²⁰F in Elliott's model with Majorana exchange and pairing: Casimir bounds

²⁰F is modelled as one proton and three neutrons in the sd shell, a finite basis of six oscillator orbitals, outside ¹⁶O. In MeV,
H = −0.05 Q·Q − M − 0.4 P,
where Q = Σ √(16π/5) r²Y₂ is Elliott's quadrupole operator within the shell (oscillator length 1), M sums the exchange of positions over all pairs, and P is isovector pairing, which has the eigenvalue 6 on one fully coherent L = S = 0 pair. Bound the ground-state energy E.

After allowing for any numerical error, bounds are rounded outwards (lower ones down, upper ones up). Gaps come from the printed numbers.

E is at least the sum of the terms' separate minima, which group theory bounds. Q·Q = 4C − 3L(L + 1) ≤ 4C, with the SU(3) Casimir C = λ² + μ² + λμ + 3λ + 3μ. The orbital symmetry is a Young diagram of 4 boxes, with at most four columns (for the four spin–isospin states), the first two holding at least 3. Its greatest C comes from giving its rows to orbitals (n_z, n_x, n_y) in an extreme order, with λ = Σ(n_z − n_x) and μ = Σ(n_x − n_y). For [3 1],
3·(2,0,0) + (1,1,0) = (7, 1, 0), so (λ, μ) = (6, 1) and C = 64.
M is fixed by the diagram, as pairs in a row minus pairs in a column: 3 − 1 = 2.
The four diagrams are:
diagram | quanta | (λ, μ) | C | M | −0.2 C − M
[3 1] | (7, 1, 0) | (6, 1) | 64 | 2 | −14.8
[2 2] | 2·(2,0,0) + 2·(1,1,0) = (6, 2, 0) | (4, 2) | 46 | 0 | −9.2
[2 1 1] | 2·(2,0,0) + (1,1,0) + (1,0,1) = (6, 1, 1) | (5, 0) | 40 | −2 | −6
[1 1 1 1] | (2,0,0) + (1,1,0) + (1,0,1) + (0,2,0) = (4, 3, 1) | (1, 2) | 16 | −6 | 2.8

The SO(5) quasi-spin Casimir gives P = (4 − v)(26 − v)/8 + [t(t + 1) − T(T + 1)]/2, when v nucleons of isospin t are unpaired. For T ≥ 1, its greatest values are 10 at (v, t, T) = (0, 0, 2), 6 at (2, 1, 1), 5 at (2, 0, 1), 4 at (2, 1, 2) and 0 at (4, 1, 1). Together, E ≥ −14.8 − 0.4·10 = −18.8 MeV.

The density-matrix conditions DQG (⟨O†O⟩ ≥ 0 for O quadratic in the nucleon operators) and T1, T2 (⟨O†O + OO†⟩ ≥ 0 for cubic O), averaged over isospin with ⟨T²⟩ ≥ 2, treat the terms together. The caps Q·Q ≤ 256, M ≤ 2 and P ≤ 10 can be added to them. Gaps to the best upper bound are shares of the quadrupole energy's cap, 12.8 MeV, and the relaxations' means are uncertified.
method | bound | gap | ⟨Q·Q⟩ | ⟨M⟩ | ⟨P⟩ | time
separate minima | ≥ −18.80 | 26% | – | – | – | –
DQG | ≥ −23.49 | 62% | 296.74 | 4.00 | 11.62 | 80 ms
DQG, caps | ≥ −18.74 | 25% | 254.71 | 2.00 | 10.00 | 90 ms
DQG, T1, T2 | ≥ −22.84 | 57% | 298.29 | 3.98 | 9.87 | 0.9 s
DQG, T1, T2, caps | ≥ −18.55 | 24% | 250.88 | 2.00 | 10.00 | 0.8 s
Hartree–Fock | ≤ −13.38 | – | 215.91 | 1.99 | 1.50 | 0.3 s
diagonalization | ≤ −15.50 | – | 247.08 | 1.97 | 2.95 | 20 ms

The DQG optimum exceeds Q·Q's cap by 40.74, M's cap by 2 and P's cap by 1.62. Adding one cap alone raises its bound to −21.61 for Q·Q, −19.07 for M and −23.17 for P. With T1 and T2, the optimum exceeds Q·Q's cap by 42.29 and M's cap by 1.98. Bounding only the mean of T² admits states of lower isospin, for which these caps needn't hold. In the best trial state, the terms fall short of their caps by 0.05·(256 − 247.08) ≈ 0.45 MeV (Q·Q), 1·(2 − 1.97) ≈ 0.03 MeV (M) and 0.4·(10 − 2.95) ≈ 2.82 MeV (P). In all, −18.55 ≤ E ≤ −15.50 MeV, with the lower bound from the row for DQG, T1, T2 and caps, whose own certificate isn't printed. Any other diagram raises the separate minima by at least 5.6, and E is at most 3.3 above them, so the ground state has weight at least 1 − 3.3/5.6 ≥ 0.41 in [3 1].